Which solvable potential comes closest to the attractive Hellmann potential?

In the continuum in three dimensions, H = −½∇² + V(r) in atomic units, with V(r) = −(1 + e^(−5r))/r. With n radial nodes, bound the levels (n = 0, ℓ = 0), (n = 0, ℓ = 2), (n = 1, ℓ = 1) and (n = 2, ℓ = 0) by pointwise comparison with solvable potentials. Errors, in brackets, are relative to the binding energy.

Bounds are rounded outwards (lower ones down, upper ones up). Errors and the gap come from the printed numbers.

Let U be V plus the centrifugal term. If U − W ≥ c everywhere, min–max puts each level above c plus W's level, and U − W ≤ c puts it below. Each c is proved in interval arithmetic, for rounded parameters. Only some of the forms tried are listed. On each side the last is the best, leaving aside any that barely improves on a simpler one. Errors are measured from the middle of the node count's interval.

For n = 0, ℓ = 0, U = −(1 + e^(−5r))/r, and a validated node count gives −0.6145 < E < −0.6144.
- The Kratzer form, W = ½[s(s − 1)/r² − b/r], has the level ½[−b²/(2n + 2s)²]. With s = 0.79 and b = 1.91: W = −0.08295/r² − 0.955/r and U − W ≥ −0.0062, tightest at r ≈ 0.23 and 3.7. Adding ½[−(1.91/1.58)²] ≈ −0.7307 gives E ≥ −0.737 (20%).
- The Eckart form, W = ½[s(s − 1)α²/sinh²(αr) − bα coth(αr)], has the level ½[−b²/(2n + 2s)² − α²(n + s)²] if b > 2α(n + s)². With α = 0.72, s = 0.89 and b = 2.42: W = −0.02537568/sinh²(0.72r) − 0.8712 coth(0.72r) and U − W ≥ 0.4387, tightest at r ≈ 0.16 and 1.2. Adding ½[−(2.42/1.78)² − 0.6408²] ≈ −1.1295 gives E ≥ −0.691 (12%).
- The oscillator form, W = ½[s(s − 1)/r² + b²r²], has the level ½[b(4n + 2s + 1)]. With s = 1 and b = 0.287: W = 0.0411845r² and U − W ≤ −0.6526, tightest at r ≈ 2.3. Adding ½[0.287·3] ≈ 0.4305 gives E ≤ −0.222 (64%).
- Coulomb, with s = 1 and b = 2.1: W = −1.05/r and U − W ≤ 0.0436, tightest at r ≈ 0.95. Adding ½[−(2.1/2)²] ≈ −0.5513 gives E ≤ −0.507 (17%).
- From above, the search found no gain from moving s away from 1 in the Coulomb and oscillator forms.
The gap is 30%. This is how far the two best curves lie from U:
r | 0.21 | 0.52 | 1.1 | 2 | 3.2
probability inside r | 2% | 15% | 51% | 85% | 98%
Eckart, below | 0.040 | 0.103 | 0.002 | 0.042 | 0.139
Coulomb, above | 1.472 | 0.090 | 0.002 | 0.019 | 0.028

For n = 0, ℓ = 2, U = −(1 + e^(−5r))/r + 3/r², and a validated node count gives −0.055555852 < E < −0.055555851.
- Kratzer, with s = 2.96 and b = 1.96: W = 2.9008/r² − 0.98/r and U − W ≥ −0.001009, tightest at r ≈ 9.9. Adding ½[−(1.96/5.92)²] ≈ −0.054807 gives E ≥ −0.05582 (0.48%).
- Oscillator, with s = 3 and b = 0.0229: W = 3/r² + 0.000262205r² and U − W ≤ −0.12096, tightest at r ≈ 12. Adding ½[0.0229·7] ≈ 0.08015 gives E ≤ −0.0408 (27%).
- Coulomb, with s = 3 and b = 2: W = 3/r² − 1/r and U − W ≤ 0, tightest at r = ∞. Adding ½[−(2/6)²] ≈ −0.055555556 gives E ≤ −0.05555555 (0.00054%).

For n = 1, ℓ = 1, U = −(1 + e^(−5r))/r + 1/r², and a validated node count gives −0.0556245 < E < −0.0556244.
- Kratzer, with s = 1.94 and b = 1.96: W = 0.9118/r² − 0.98/r and U − W ≥ −0.00114, tightest at r ≈ 8.8. Adding ½[−(1.96/5.88)²] ≈ −0.05556 gives E ≥ −0.0567 (1.9%).
- Oscillator, with s = 2 and b = 0.0111: W = 1/r² + 0.000061605r² and U − W ≤ −0.07464, tightest at r ≈ 20. Adding ½[0.0111·9] ≈ 0.04995 gives E ≤ −0.0246 (56%).
- Coulomb, with s = 2 and b = 2: W = 1/r² − 1/r and U − W ≤ 0, tightest at r = ∞. Adding ½[−(2/6)²] ≈ −0.0555556 gives E ≤ −0.055555 (0.12%).

For n = 2, ℓ = 0, U = −(1 + e^(−5r))/r, and a validated node count gives −0.05912 < E < −0.05911.
- Kratzer, with s = 0.81 and b = 1.97: W = −0.07695/r² − 0.985/r and U − W ≥ −0.00074, tightest at r ≈ 10. Adding ½[−(1.97/5.62)²] ≈ −0.06144 gives E ≥ −0.0622 (5.2%).
- Coulomb, with s = 1 and b = 2: W = −1/r and U − W ≤ 0, tightest at r = ∞. Adding ½[−(2/6)²] ≈ −0.05556 gives E ≤ −0.0555 (6.1%).

By these comparisons, the step from (n = 2, ℓ = 0) up to (n = 1, ℓ = 1) is between −0.0012 and 0.0067, which leaves their order open.